Pairing of 22 active protons in the orbits above ¹³²Sn: quasi-spin bounds

Above a frozen core, the model keeps five levels (g7/2, d5/2, d3/2, h11/2, s1/2) at ε = 0, 1, 2.4, 2.8, 3 MeV, with room for 4, 3, 2, 6, 1 time-reversed pairs. Of the 22 protons, one in g7/2 and one in h11/2 stay unpaired (seniority 2), and their fixed energy 2.8 is left out. With p_j pairs in level j, and S₊ = Σ S_j₊ creating a pair in any state,
H = 2 p₂ + 4.8 p₃ + 5.6 p₄ + 6 p₅ − G S₊S₋, G = 0.6 MeV.
Bound the lowest energy E in this sector.

Bounds are rounded outwards (lower ones down, upper ones up), and the terms that go into them to the safe side. Gaps come from the printed numbers, unless stated otherwise.

Blocking leaves Ω = 3, 3, 2, 5, 1 places for 10 pairs. The levels are quasi-spins 3/2, 3/2, 1, 5/2, 1/2, with S_j₊S_j₋ = p_j(Ω_j − p_j + 1). The Fermi sea p = (3, 3, 2, 2, 0) gives E ≤ 26.8 − 0.6·(3·1 + 3·1 + 2·1 + 2·4) = 17.2. The total quasi-spin is ≤ 7, so its Casimir gives S₊S₋ ≤ 10·5 = 50 and E ≥ 26.8 − 0.6·50 = −3.2. The state φ that attains 50 fills each level to 5/7, and has energy (5/7)·49.6 − 30 ≤ 5.43.

Cauchy–Schwarz. Here the hole ordering S₊S₋ = S₋S₊ + 6 does better. With weights w = 0.16, 0.2, 0.19, 0.33, 0.12 of sum 1, S₋S₊ ≤ Σ S_j₋S_j₊/w_j, so H ≥ Σ f_j(p_j) − 3.6 with convex f_j:
f₁ = −(0.6/0.16)(p + 1)(3 − p), increments −3.75, 3.75, 11.25
f₂ = 2 p − (0.6/0.2)(p + 1)(3 − p), increments −1.00, 5.00, 11.00
f₃ = 4.8 p − (0.6/0.19)(p + 1)(2 − p), increments 4.80, 11.12
f₄ = 5.6 p − (0.6/0.33)(p + 1)(5 − p), increments 0.15, 3.78, 7.42, 11.05, 14.69
f₅ = 6 p − (0.6/0.12)(p + 1)(1 − p), increments 11.00
The 10 smallest increments end at 11.00 (next: 11.05) and give p = (2, 3, 1, 3, 1), so E ≥ −11.25 + 6 − 1.516 + 2.254 + 6 − 3.6 ≥ −2.12.

Schur complement. The state φ draws 10 of 14 places without replacement, so its energy variance is (10·4/13)·[250.88/14 − (49.6/14)²] ≤ 16.518. Orthogonal to φ the quasi-spin is ≤ 6, so S₊S₋ ≤ 9·4 and H ≥ 26.8 − 0.6·36 = 5.2. With φ's energy rounded down, the lower root of (5.428 − E)(5.2 − E) = 16.518 gives E ≥ 1.24.

Two-level pieces. Write H as a sum of four pieces, each with one step of the spectrum and a share of G, so that E is at least the sum of their minima. With q pairs above level k, a piece is tridiagonal in q, for two quasi-spins that Perron–Frobenius makes maximal.
k | piece | quasi-spins | q | lowest ≥
1 | 2 q − 0.144 S₊S₋ | 3/2, 11/2 | 7 to 10 | 7.777
2 | 2.8 q − 0.324 S₊S₋ | 3, 4 | 4 to 8 | −1.415
3 | 0.8 q − 0.102 S₊S₋ | 4, 3 | 2 to 6 | −2.017
4 | 0.4 q − 0.03 S₊S₋ | 13/2, 1/2 | 0 to 1 | −1.310
Piece 1 has diagonal (8.528, 10.816, 13.68, 17.12) and off-diagonal −0.144·(√96, √108, √60). Shifted by −7.777, its pivots are 0.751, 0.388, 0.136, 0.19 > 0.
Piece 2 has diagonal (2.776, 4.28, 7.08, 11.176, 16.568) and off-diagonal −0.324·(√120, √180, √168, √96). Shifted by 1.415, its pivots are 4.19, 2.69, 1.47, 0.582, 0.68 > 0.
Piece 4 has diagonal (−1.2, −0.98) and off-diagonal −0.03·(√40). Shifted by 1.310, its pivots are 0.110, 0.0027 > 0.
Summing all four, E ≥ 3.03.

Barta. No off-diagonal element of H is positive, so E is at least the least local energy Hψ/ψ of any ψ > 0. With the amplitude Π x_j^p_j on each placement of the 10 pairs, Hψ/ψ = Σ 2ε_j p_j − G[10 + (Σ p_j/x_j)(Σ (Ω_j − p_j) x_j)]. For x = 1, 0.84, 0.616, 0.551, 0.519, the five lowest of the 48 fillings p and the highest are
(3, 3, 2, 1, 1): 27.2 − 0.6·(10 + 13.5599·2.204) ≥ 3.268
(3, 3, 0, 3, 1): 28.8 − 0.6·(10 + 13.9429·2.334) ≥ 3.274
(3, 3, 2, 2, 0): 26.8 − 0.6·(10 + 13.448·2.172) ≥ 3.274
(3, 3, 1, 2, 1): 28 − 0.6·(10 + 13.7514·2.269) ≥ 3.278
(2, 0, 2, 5, 1): 43.6 − 0.6·(10 + 16.248·3.52) ≥ 3.284
(1, 3, 2, 4, 0): 38 − 0.6·(10 + 15.0778·3.07) ≥ 4.226
So E ≥ 3.268.

The projected BCS state (S₁₊ + 0.82 S₂₊ + 0.59 S₃₊ + 0.53 S₄₊ + 0.5 S₅₊)¹⁰|blocked⟩/10! has a squared norm of about 0.571, the t¹⁰ coefficient of (1 + t)³ (1 + 0.6724 t)³ (1 + 0.3481 t)² (1 + 0.2809 t)⁵ (1 + 0.25 t). It has ⟨p⟩ ≈ 2.59, 2.41, 1.34, 3.08, 0.585 and, from unrounded values, Σ 2ε_j⟨p_j⟩ ≤ 31.99766 and ⟨S₊S₋⟩ ≥ 47.29246, so E ≤ 31.99766 − 0.6·47.29246 ≤ 3.6222. Barta's least and greatest local energies Hψ/ψ for a converged ψ > 0 (48 components, 20 ms) give 3.6211 ≤ E ≤ 3.6212, with ⟨p⟩ ≈ 2.59, 2.41, 1.34, 3.08, 0.587. That upper bound is a gain of 13.5788 MeV on the sea, of which this projected state misses 0.0074%.

The column G = 0.6 gives the gap from each lower bound above to 3.6212, as a share of that gain. The other two use their own gains, and retuned, unrounded bounds.
method | G = 0.15 | G = 0.6 | G = 2.4 | time
Casimir | 257% | 50% | 11% | <1 ms
Cauchy–Schwarz | 91% | 42% | 35% | 50 ms
Schur | 247% | 18% | 0.22% | <1 ms
two-level pieces | 42% | 4.4% | 0.24% | 60 ms
Barta | 18% | 2.6% | 0.17% | 0.1 s